Free energy of a spin-1/2 Heisenberg cluster of seven sites

Quantum spins a, b, c, d, e, f, g of size 1/2 have H = ΣJ S·S′ = a·b + a·c + a·d + b·c + b·d + b·f + c·d + c·f + e·f + f·g. With ħ and Boltzmann's constant 1, bound F = −T ln Z at T = 1.

Bounds are rounded outwards (lower ones down, upper ones up), and the gaps between them come from the printed numbers.

There are 2⁷ = 128 states. With X = S(S + 1) = 3/4, the means mₙ of Hⁿ over them are m₁ = 0, m₂ = ΣJ²XX′/3 = (10×(3/4)²)/3 = 15/8 and, with five triangles, abc, abd, acd, bcd and bcf, m₃ = (2/3)ΣΠ(JX) − ΣJ³XX′/6 = (2/3)(5×27/64) − (45/8)/6 = 15/32. Exact integer traces give the next ones as 129/16, 195/64, 10623/256, 8001/512.

Adding angular momenta, b·(a + c + d + f) ≥ −3/2, (a·c + a·d + c·d) ≥ −3/4 and f·(c + e + g) ≥ −5/4, so H ≥ −7/2. Parallel spins give the ceiling 5/2.

Z/128 is the mean over the spectrum of φ(x) = exp(−x), whose derivatives alternate in sign. A Gauss, Radau or Lobatto rule replaces the spectrum by a few weighted nodes with the same first K moments. It fixes none, one or both of those two ends as nodes, and the others are the roots of an orthogonal polynomial. By Hermite's remainder it overestimates Z if it has a node at −7/2, and otherwise underestimates it.
K = 2: Radau gives (15/113) φ(−7/2) + (98/113) φ(15/28) ≈ 4.3959 + 0.5076, so F ≥ −6.442.
   Radau gives (10/13) φ(−3/4) + (3/13) φ(5/2) ≈ 1.6285 + 0.0189, so F ≤ −5.351.
K = 3: Lobatto gives (15/278) φ(−7/2) + 0.7660 φ(−15/44) + (9/50) φ(5/2) ≈ 1.787 + 1.077 + 0.015, so F ≥ −5.910.
   Gauss, from the roots of 8x² − 2x − 15, gives (6/11) φ(−5/4) + (5/11) φ(3/2) ≈ 1.904 + 0.101, so F ≤ −5.547.
K = 4: Radau, from the roots of 800x² − 788x − 1185, gives (105/3791) φ(−7/2) + 0.6316 φ(−0.8204) + 0.3407 φ(1.805) ≈ 0.917 + 1.435 + 0.056, so F ≥ −5.731.
   Radau, from the roots of 160x² + 212x − 111, gives 0.320049 φ(−1.72676) + 0.5468 φ(0.4018) + (63/473) φ(5/2) ≈ 1.799 + 0.366 + 0.011, so F ≤ −5.629.
K = 5: Lobatto, from the roots of 66420x² + 40580x − 62247, gives 0.0132663 φ(−7/2) + 0.427242 φ(−1.32061) + 0.440181 φ(0.709651) + 0.119311 φ(5/2) ≈ 0.4393 + 1.6003 + 0.2165 + 0.0098, so F ≥ −5.671.
   Gauss, from the roots of 30240x³ − 1040x² − 129772x − 12225, gives 0.21158 φ(−2.0052) + 0.56462 φ(−0.094472) + 0.2238 φ(2.134) ≈ 1.5715 + 0.6206 + 0.0265, so F ≤ −5.648.
K = 6: Radau, from the roots of x³ − 0.61903x² − 3.7155x + 0.46174, gives 0.0062230 φ(−7/2) + 0.28074 φ(−1.7107) + 0.5141 φ(0.1223) + 0.19896 φ(2.207) ≈ 0.206 + 1.553 + 0.455 + 0.022, so F ≥ −5.657.
   Radau, from the roots of x³ + 1.2724x² − 2.5600x − 1.3108, gives 0.15497 φ(−2.1729) + 0.5093 φ(−0.4475) + 0.2384 φ(1.348) + 0.09729 φ(5/2) ≈ 1.361 + 0.797 + 0.062 + 0.008, so F ≤ −5.653.

Twenty traces took <0.01 s. Gaps are relative to −T ln 128 − F, which is 0.802 at the last row's midpoint.
K | F ≥ | F ≤ | gap
6 | −5.6568 | −5.6530 | 0.47%
7 | −5.65468 | −5.65402 | 0.082%
8 | −5.65432 | −5.65421 | 0.014%
9 | −5.654252 | −5.654239 | 0.0016%
10 | −5.6542449 | −5.6542431 | 0.00022%
11 | −5.65424357 | −5.65424343 | 1.7×10⁻⁵%
For the lower bound at K = 6, the bond-by-bond floor −15/2 gives −5.6731, and the floor −2.76 from a certified diagonalization gives −5.6554.

The susceptibility has χT = tr M²e^(−H/T)/Z, with M = ΣSᶻ. The same rules bound that trace, on the spectrum weighted by M², and it is divided by the opposite bound on Z. The mean of M² over all states is ΣX/3 = 7/4, that of M²H is (2/9)ΣJXX′ = 5/4, and higher powers of H give 133/32, 877/128, 165/8, 5045/128. With K = 12:
T | F ≥ | F ≤ | χT ≥ | χT ≤
4 | −19.637 | −19.636 | 1.466 | 1.467
2 | −10.144 | −10.143 | 1.242 | 1.243
1 | −5.655 | −5.654 | 0.937 | 0.938
1/2 | −3.740 | −3.739 | 0.640 | 0.641
1/4 | −3.063 | −3.057 | 0.38 | 0.41